Local energies of the spin-½ Ising chain with a field along x

Each site n ∈ ℤ has a spin Sₙ of length ½ (ħ = 1), and

H = Σₙ [−SᶻₙSᶻₙ₊₁ − 0.5 Sˣₙ].

Bound the ground-state energy per site, e, by Barta's inequality with Jastrow functions.

Bounds are rounded outwards (lower ones down, upper ones and ⟨H⟩ up), but a fraction's decimal after ≈ is rounded to the nearest. Gaps come from the printed bounds.

No off-diagonal element in the z basis is positive. The ground state is then nonnegative, so for any ψ > 0, e is an average of the local energy Hψ/ψ per site over configurations, and at least its minimum.

For ψ = 1 the local energy is −0.5 on the repeated pattern ↑, 0 on ↑↓, −1/6 on ↑↑↓ and −0.25 on ↑↑↑↓, and a search of all patterns finds nothing lower than −0.5.

For ψ = Πₙ u^(2 SᶻₙSᶻₙ₊₁), lowering Sᶻₙ multiplies ψ by u^(−2Sᶻₙ₋₁ − 2Sᶻₙ₊₁) (with the values before the move).

pattern | local energy | at u = 3/2
↑ | −0.25 − 0.25u⁻² | −0.3611
↑↓ | 0.25 − 0.25u² | −0.3125
↑↑↓ | −1/12 − (1/12)u² | −0.2708
↑↑↑↓ | −0.125 − 0.0625(u⁻² + u²) | −0.2934

Each piece of the local energy depends on at most three consecutive spins, so a configuration is a path through overlapping words, and the lowest is a cycle. The table shows a few, including the lowest from a search of them all, the pattern ↑, so e ≥ −13/36 ≈ −0.3611. In units of 1/144, the pieces that depend on a word's last spin and on none later add up to −52 on ↑↑↑, 0 on ↑↑↓, −45 on ↑↓↑, −72 on ↑↓↓, −72 on ↓↑↑, −45 on ↓↑↓, 0 on ↓↓↑, −52 on ↓↓↓. With V equal to 0 on ↑↑, −20 on ↑↓, −20 on ↓↑, 0 on ↓↓, adding V(word without its first spin) − V(word without its last) brings each to −52 or more.

For ψ = Πₙ u^(2 SᶻₙSᶻₙ₊₁) v^(2 SᶻₙSᶻₙ₊₂), lowering Sᶻₙ multiplies ψ by u^(−2Sᶻₙ₋₁ − 2Sᶻₙ₊₁) v^(−2Sᶻₙ₋₂ − 2Sᶻₙ₊₂).

pattern | local energy | at u = 3/2, v = 8/7
↑ | −0.25 − 0.25u⁻²v⁻² | −0.3351
↑↓ | 0.25 − 0.25u²v⁻² | −0.1807
↑↑↓ | −1/12 − (1/12)u²v² | −0.3282
↑↑↑↓ | −0.0625(u⁻²v² + u²v²) − 0.125v⁻² | −0.3157
↑↑↓↓ | −0.25v² | −0.3265

With words of five spins, the search finds no cycle below the pattern ↑, so e ≥ −193/576 ≈ −0.3351.

A matrix-product state of bond dimension 32 gives e ≤ −0.3183. Each row below optimizes one factor for every product of z components of its type and of even degree. The factors printed above were simplified, so a row of the same type can do better. A gap is the distance to −0.3183 as a fraction of |e| ≈ 0.3183.

products | factors | e ≥ | gap | some lowest patterns | ⟨H⟩ in ψ | time
pairs, distance ≤ 1 | 1 | −0.354 | 11% | ↑, ↑↓ | −0.3106 | 0.01 s
pairs, distance ≤ 2 | 2 | −0.334 | 4.9% | ↑, ↑↑↓, ↑↓↓ | −0.3151 | 0.01 s
pairs, distance ≤ 3 | 3 | −0.329 | 3.4% | ↑, ↑↑↑↓, ↑↑↓↓ | −0.3159 | 0.01 s
pairs, distance ≤ 4 | 4 | −0.3267 | 2.6% | ↑, ↑↑↑↑↓, ↑↑↑↓↓ | −0.3161 | 0.02 s
pairs, distance ≤ 5 | 5 | −0.3259 | 2.4% | ↑, ↑↑↑↑↓↓, ↑↑↑↓↓↓ | −0.3162 | 0.03 s
pairs, distance ≤ 6 | 6 | −0.3256 | 2.3% | ↑, ↑↑↑↑↑↑↓, ↑↑↑↑↑↓↓ | not computed | 0.06 s
degree ≤ 4, distance ≤ 5 | 15 | −0.3221 | 1.2% | ↑, ↑↑↓, ↑↑↑↑↑↓ | −0.31762 | 0.08 s
degree ≤ 4, distance ≤ 6 | 26 | −0.3212 | 0.91% | ↑, ↓, ↑↑↓↓ | not computed | 0.5 s

So local energies and that state give −0.3212 ≤ e ≤ −0.3183. The lower bound comes from the optimized factors of the row “degree ≤ 4, distance ≤ 6”, by a separate certificate that is not printed. For comparison, locally translation-invariant density matrices on six spins give e ≥ −0.3220 (0.1 s), a gap of 0.0037, which is 1.3 times wider than the 0.0029 of local energies.